Bounds on the lowest ²B₂ and ⁴B₂ levels of He₂H₃⁴⁺ (centred square, R = 1.5 bohr)

Three electrons move in the continuum around fixed nuclei: He(1), He(2), H(2) and H(3) go round a square, at a distance R from H(1) at its centre, where R = 1.5. In atomic units Ĥ = h₁ + h₂ + h₃ + 1/r₁₂ + 1/r₁₃ + 1/r₂₃, with h = −∇²/2 − 1/r_H(1) − 2/r_He(1) − 2/r_He(2) − 1/r_H(2) − 1/r_H(3). Energies omit the nuclear repulsion, 2·1/1.5 + 2·2/1.5 + 1/2.1213 + 2·2/2.1213 + 4/2.1213 + 2·2/3 ≈ 9.576. The point group is C2v, with H(1) at (0, 0, 0.30), He(1) at (0, 1.06, −0.76) and H(2) at (0, −1.06, 1.36) and the others placed by symmetry. In each of the sectors ²B₂ (transforming like y) and ⁴B₂, the levels are E₀ ≤ E₁ ≤ …, with each multiplet counted once. Enclose E₀.

Bounds are rounded outwards (lower ones and ρ down, upper ones up). Percentage gaps come from the printed numbers.

The simplest bound unites the centres. With the hydrogen-like g_A = −∇²/2 − 7/r_A, h = (1/7)g_H(1) + (2/7)g_He(1) + (2/7)g_He(2) + (1/7)g_H(2) + (1/7)g_H(3), so dropping the repulsion and filling each g's shells gives at least −55.125 for doublets (1s² 2s) and −36.75 for quartets (1s 2s 2p). The states of h below −1.13 are counted by the eigenvalues above 1 of its Birman–Schwinger kernel. Expanding that in 1925 Sturmians, with a bound on the rest, shows that eigenvalue number 29 is at most 0.984, so there are only 28: 12×a₁ + 7×b₂ + 6×b₁ + 3×a₂. Gaussian orbitals |i⟩ approximate those, and 4×a₁ + 3×b₂ + a₂ + b₁ more allow for correlation. Bounds on their residuals prove h ≥ Σ eᵢ|i⟩⟨i| − 1.13(1 − P), where P projects on all 37. These are the main ones used below, with their radius about the centre of charge, their mean inverse distance from each kind of centre (which shows where they sit) and their e:

orbital | √⟨r²⟩ | ⟨1/r_H(1)⟩ | ⟨1/r_He(1)⟩ | ⟨1/r_H(2)⟩ | e
1a₁ | 1.25 | 0.98 | 1.09 | 0.48 | −4.790
1b₂ | 1.47 | 0.69 | 1.31 | 0.43 | −4.259
2a₁ | 1.45 | 1.11 | 0.73 | 0.71 | −3.650
2b₂ | 1.89 | 0.67 | 0.53 | 0.87 | −2.821
1b₁ | 1.7 | 0.71 | 0.59 | 0.46 | −2.809
3a₁ | 1.9 | 0.88 | 0.62 | 0.65 | −2.738
4a₁ | 2.1 | 0.55 | 0.62 | 0.45 | −2.389

Without repulsion a configuration has its bare energy, the sum of its e. Bazley's projection restores part of the repulsion: by Cauchy–Schwarz, 1/r₁₂ is at least the operator that is (Q r₁₂ Q)⁻¹ on a set Q of orbital pairs and 0 elsewhere. One use of it is to split Ĥ into pairs, as half the sum of hᵢ + hⱼ + 2/rᵢⱼ. Each term is then above −8.033 (³B₂) as a triplet and −8.222 (¹A₁) as a singlet. That gives (3/4)(−8.033 − 8.222) ≥ −12.192 for doublets, which have on average 3/2 pairs of each kind, and (3/2)(−8.033) ≥ −12.050 for quartets, whose three pairs are all triplets. With the three projected repulsions kept together, a state with an electron outside P is only known to lie above the other two electrons' bound plus that electron's −1.13. That is a ceiling on the bounds, at −8.841 − 1.13 = −9.971 for doublets and −8.531 − 1.13 = −9.661 for quartets. With all pairs in Q, the sectors with the lowest bounds are:

sector | lowest configuration | bare | configurations | E₀ ≥
²B₂ | (1a₁)² 1b₂ | −4.790 − 4.790 − 4.259 = −13.839 | 4436 | −11.818
²A₁ | 1a₁ (1b₂)² | −4.790 − 4.259 − 4.259 = −13.308 | 4560 | −11.440
²B₁ | (1a₁)² 1b₁ | −4.790 − 4.790 − 2.809 = −12.389 | 3996 | −10.589
²A₂ | 1a₁ 1b₂ 1b₁ | −4.790 − 4.259 − 2.809 = −11.858 | 3880 | −10.254
⁴B₂ | 1a₁ 1b₂ 2a₁ | −4.790 − 4.259 − 3.650 = −12.699 | 2038 | −11.153
⁴A₁ | 1a₁ 1b₂ 2b₂ | −4.790 − 4.259 − 2.821 = −11.870 | 1992 | −10.460
⁴A₂ | 1a₁ 1b₂ 1b₁ | −4.790 − 4.259 − 2.809 = −11.858 | 1868 | −10.313
⁴B₁ | 1a₁ 2a₁ 1b₁ | −4.790 − 3.650 − 2.809 = −11.249 | 1872 | −9.777

The next bare energies in ²B₂ are 1a₁ 1b₂ 2a₁ at −12.699, (1a₁)² 2b₂ at −12.401 and 1a₁ 1b₂ 3a₁ at −11.787. The next bare energies in ⁴B₂ are 1a₁ 1b₂ 3a₁ at −11.787, 1a₁ 1b₂ 4a₁ at −11.438 and 1a₁ 2a₁ 2b₂ at −11.261. With Q limited to pairs of the lowest orbitals (67 s in all), the ceiling and the first two levels' bounds are:

orbitals | ²B₂ ceiling | E₀ ≥ | E₁ ≥ | ⁴B₂ ceiling | E₀ ≥ | E₁ ≥
2 | −10.025 | −12.217 | −11.962 | −9.696 | −12.217 | −11.305
3 | −10.017 | −11.948 | −11.709 | −9.695 | −11.304 | −11.247
4 | −10.016 | −11.942 | −11.303 | −9.694 | −11.303 | −11.232
6 | −9.999 | −11.912 | −11.041 | −9.680 | −11.217 | −10.940
9 | −9.993 | −11.894 | −11.029 | −9.677 | −11.203 | −10.424
13 | −9.989 | −11.876 | −11.009 | −9.672 | −11.185 | −10.340
28 | −9.983 | −11.859 | −10.993 | −9.668 | −11.174 | −10.317
32 | −9.979 | −11.845 | −10.977 | −9.666 | −11.165 | −10.307
37 | −9.971 | −11.818 | −10.960 | −9.661 | −11.153 | −10.291

For a normalized ψ of K symmetrized correlated Gaussians, λ = ⟨Ĥ⟩ is an upper bound and r = (Ĥ − λ)ψ is the residual. If λ < ρ ≤ E₁, then (Ĥ − E₀)(Ĥ − ρ) ≥ 0, which gives Temple's E₀ ≥ λ − ‖r‖²/(ρ − λ). Even with half its kinetic energy, h is certified to stay above −7.6. So with T the electrons' kinetic energy and any s > 0, Ĥ + c ≥ (T + s)/2 for c = 22.8 + s/2. Dividing the product by Ĥ + c discounts the residual's short wavelengths, and gives the weighted bound E₀ ≥ λ − μ(ρ + c)/(ρ − λ) for a certified μ ≥ 2⟨r|(T + s)⁻¹|r⟩. Both norms are rounded up far enough to cover the rounding of λ.

²B₂ has ρ = −10.96, s = 5 and c = 25.3:

K | λ | ‖r‖² | μ | Temple's bound | weighted bound | seconds
2 | −11.421 | 9.66 | 0.340 | −32.4 | −21.998 | 0.3
4 | −11.574 | 9.10 | 0.221 | −26.4 | −16.736 | 0.6
8 | −11.652 | 6.82 | 0.124 | −21.51 | −14.222 | 1.4
16 | −11.704 | 4.40 | 0.0539 | −17.62 | −12.743 | 3.6
32 | −11.727 | 3.08 | 0.0229 | −15.75 | −12.156 | 10
64 | −11.736 | 1.90 | 0.00857 | −14.19 | −11.895 | 36
128 | −11.7400 | 1.09 | 0.00247 | −13.14 | −11.7855 | 140

In the last row ρ − λ = 0.7800, so the weighted bound subtracts 0.00247·14.34/0.7800 ≤ 0.0455.

⁴B₂ has ρ = −10.291, s = 5 and c = 25.3:

K | λ | ‖r‖² | μ | Temple's bound | weighted bound | seconds
2 | −10.898 | 9.96 | 0.261 | −27.4 | −17.352 | 0.3
4 | −10.997 | 7.06 | 0.148 | −21.0 | −14.144 | 0.6
8 | −11.066 | 5.32 | 0.0790 | −17.94 | −12.596 | 1.3
16 | −11.101 | 3.66 | 0.0350 | −15.62 | −11.750 | 3.6
32 | −11.117 | 2.95 | 0.0141 | −14.69 | −11.374 | 11
64 | −11.1226 | 1.38 | 0.00413 | −12.79 | −11.1972 | 39
128 | −11.1243 | 0.790 | 0.00117 | −12.073 | −11.1454 | 140

In the last row ρ − λ = 0.8333, so the weighted bound subtracts 0.00117·15.009/0.8333 ≤ 0.0211.

Here are the lower bounds together. In brackets is each one's gap to the best upper bound, relative to the ionization energy (the ion's ground energy, from a separate trial function, less this level's upper bound: −8.810 + 11.740 = 2.930 for ²B₂) and the mean electron repulsion (1.490 for ⁴B₂).

method | ²B₂ | ⁴B₂
united centres | −55.125 (1481%) | −36.75 (1720%)
bare | −13.839 (72%) | −12.699 (106%)
pairs | −12.192 (15%) | −12.050 (62%)
Bazley, 37 orbitals | −11.818 (2.7%) | −11.153 (1.9%)
Temple | −13.14 (48%) | −12.073 (64%)
weighted | −11.7855 (1.6%) | −11.1454 (1.4%)
E₀ ∈ | [−11.7855, −11.7400] | [−11.1454, −11.1243]

⁴B₂ − ²B₂ is in [0.5946, 0.6612], and the first row whose bound on ⁴B₂ proves that order is "Bazley, 37 orbitals". Adding at least 9.575 for the centres puts ²B₂ above −2.211, at least 2.636 above separated ground-state He + He⁺ + H⁺ + H⁺ + H⁺ (at most −(2 − 5/16)² − 2 ≤ −4.847, by a screened 1s² trial function). Adding at least 9.575 for the centres puts ⁴B₂ above −1.571, at least 2.929 above separated ground-state He⁺ + He⁺ + H + H⁺ + H⁺ (−2 − 2 − 1/2 = −4.5). The lowest doublet is ²B₂, as the same methods give ²A₁ ≥ −11.440, ²B₁ ≥ −10.589 and ²A₂ ≥ −10.254. The lowest quartet is ⁴B₂, as the same methods give ⁴A₁ ≥ −10.460, ⁴A₂ ≥ −10.313 and ⁴B₁ ≥ −9.777. The last trial functions have these means, which are not bounds (Σ runs over the electrons or their pairs, and equivalent centres are averaged):

state | kinetic energy | r₁₂ | Σ1/rᵢⱼ | Σ1/r_H(1) | Σ1/r_He(1) | Σ1/r_H(2)
²B₂ | 4.868 | 1.94 | 1.907 | 2.613 | 3.248 | 1.455
⁴B₂ | 5.450 | 2.25 | 1.490 | 2.550 | 3.045 | 1.668